Bose–Hubbard model on the chain at fixed chemical potential: moment bootstrap

Each site of the infinite chain holds any number of bosons, n = b†b. A site has 2 neighbours.
H = −Σ_⟨ij⟩ (b_i†b_j + h.c.) + 2 Σ n_i(n_i − 1) − (3/2) Σ n_i.
Bound e, the lowest energy per site over all particle numbers.

Bounds and proved ranges are rounded outwards (lower ends down, upper ends up). Gaps come from the rounded bounds.

For a first lower bound, dropping (b_i − b_j)†(b_i − b_j) ≥ 0 from every bond leaves 2n(n − 1) − (7/2)n on each site. For n = 0, 1, 2, … this convex function starts 0, −7/2, −3, 3/2, so e ≥ −7/2.

Trial states give the upper bounds −2.317 from a mean-field product with ⟨n⟩ = 1.18 and |⟨b⟩| = 0.97; −2.421 from a product of clusters of 4 sites; −2.453, −2.484, −2.487 and −2.487 from matrix-product states of bond dimension 2, 4, 8 and 12.

The bootstrap works with the moments of a large periodic lattice's ground state, which stays a ground state when averaged over the space group, complex conjugation and the global phase. Let 1 be a neighbour of site 0, and average over the choices. Then
e = −(3/2)⟨n⟩ + 2⟨b†²b²⟩ − 2⟨b₀†b₁⟩.
Minimizing this under constraints that the ground state obeys gives a lower bound. For any operators O, the matrix ⟨O†O′⟩ is positive (positivity), and ⟨[H, O]⟩ = 0 (stationarity). As no O can lower the energy, the matrix G(O, O′) = ½⟨O†[H, O′] + O′†[H, O]⟩ is positive too (stability). For example,
G(b, b) = (3/2)⟨n⟩ − 4⟨b†²b²⟩ + 2⟨b₀†b₁⟩
G(b†, b†) = −3/2 + (13/2)⟨n⟩ + 4⟨b†²b²⟩ − 2⟨b₀†b₁⟩
G(n, n) = 2⟨b₀†b₁⟩
G(b², b²) = −⟨b†²b²⟩ − 8⟨b†³b³⟩ + 4⟨b₀†²b₀b₁⟩
G(b†b², b†b²) = −(5/2)⟨b†²b²⟩ − (21/2)⟨b†³b³⟩ − 4⟨b†⁴b⁴⟩ + 4⟨b₀†²b₀b₁⟩ + 2⟨b₀†³b₀²b₁⟩
G(b†², b†²) = 2 + 52⟨n⟩ + 49⟨b†²b²⟩ + 8⟨b†³b³⟩ − 8⟨b₀†b₁⟩ − 4⟨b₀†²b₀b₁⟩
G(b, b†b²) = −(5/2)⟨b†²b²⟩ − 4⟨b†³b³⟩ + 2⟨b₀†²b₀b₁⟩

The first rung is positivity for the operators 1, b₀², b₀³, and b, b† and n on site 0 and its 2 neighbours. Later rungs add stationarity and stability, which grow with the moments in use, and these groups of operators with their adjoints (not counting any that the first rung has):
hops (16 operators): b_i†b_j, n_j on bonds with an end within two steps
far (24 operators): b within seven steps
two-step (6 operators): b_i†b_k for two-step paths that contain site 0
cubics (70 operators): b_i, n_i b_i, n_i b_j, b_i†b_j² on the hops' bonds
pairs (25 operators): b_i², b_i b_j there
quartics (37 operators): b_i†²b_i², b_i†²b_i b_j, n_i n_j there
integers: ⟨O†(n₀ − m)(n₀ − m − 1)O′⟩ is positive, for m = 0…3 and O of degree 2 or less
Each dual certificate is checked in interval arithmetic. Its residual is controlled by a priori bounds ⟨b†ᵏbᵏ⟩ ≤ 1.9, 1.7, 1.3, 1.2, … for k = 1, 2, …, which follow from G(bᵏ, bᵏ) ≥ 0.

Each row keeps the earlier constraints. Where there was a choice, the first column shows the gap that each candidate would leave, and the best was taken. Gaps to −2.487 are relative to the size of the best trial state's hopping energy, which is 1.97.
gap if added | added | moments | largest matrix | e ≥ | gap | seconds (other candidates excluded)
– | first rung | 7 | 4 | −3.782 | 66% | 0.02
– | stationarity and stability | 10 | 4 | −3.782 | 66% | 0.02
hops 10%, far 66%, two-step 45%, cubics 16%, pairs 66%, quartics 48%, integers 51% | hops | 65 | 20 | −2.689 | 10% | 0.06
far 10%, two-step 9.4%, cubics 5.6%, pairs 7.2%, quartics 4.6%, integers 10% | quartics | 200 | 57 | −2.577 | 4.6% | 0.2
far 4.6%, two-step 3.6%, cubics 3.4%, pairs 4.5%, integers 4.2% | cubics | 656 | 57 | −2.553 | 3.4% | 0.9
far 3.3%, two-step 2.8%, pairs 3.4%, integers 3.0% | two-step | 708 | 63 | −2.543 | 2.8% | 1
far 2.8%, pairs 2.8%, integers 2.7% | integers | 778 | 63 | −2.540 | 2.7% | 2
far 2.6%, pairs 2.6% | far | 883 | 63 | −2.538 | 2.6% | 3
– | pairs | 956 | 63 | −2.538 | 2.6% | 4
The last rung has 93 stationarity equations. Its gap is 5.9% without stability, 4.2% without hops, 3.8% without quartics, 3.2% without cubics, 3.0% without two-step, 2.8% without integers, 2.7% without stationarity and still 2.6% without far or without pairs.

Some optimal moments of the first and last rungs follow. They are uncertified, and quantities at an optimum use their unrounded values. Extremizing a moment on the last rung, with the energy held below the best trial state's, proves a range for it. A dash marks a first-rung moment that isn't in e.
moment | first rung | last rung | proved range
⟨n⟩ | 1.37 | 1.20 | 1.08 to 1.33
⟨b†²b²⟩ | 0.52 | 0.63 | 0.42 to 0.85
⟨b₀†b₁⟩ | 1.37 | 1.00 | 0.84 to 1.11
⟨n₀n₁⟩ | – | 1.31 | 1.04 to 1.60
⟨b†³b³⟩ | – | 0.10 | 0.04 to 0.18
At the last optimum, G(b, b†b²)² ≤ G(b, b) G(b†b², b†b²) reads 0.379² ≤ 1.27 × 0.944. The density is strictly between 1 and 2, which excludes a Mott insulator of integer filling. Maximizing e under the same constraints, with no trial state, gives e ≤ −1.575. In all, −2.538 ≤ e ≤ −2.487. Fitted to the last rung's moments, the operator A ≈ b₀ + 0.9n₀b₀ − 0.72 Σ_j b_j + 0.075n₀ Σ_j b_j − 0.27 Σ_j n_j b_j has ⟨A†A⟩ = 0.011 before rounding, against 1.2 for its first term alone, so its square is a nearly tight constraint.

With stationarity, stability, hops, quartics and cubics added, at other chemical potentials:
coefficient of Σ n | e ≥ | trial state's e | ⟨n⟩
1/2 | −0.638 | −0.596 | 0.55 to 0.83
−1/2 | −1.473 | −1.415 | 0.81 to 1.10
−5/2 | −3.892 | −3.815 | 1.31 to 1.62
−7/2 | −5.489 | −5.408 | 1.58 to 1.88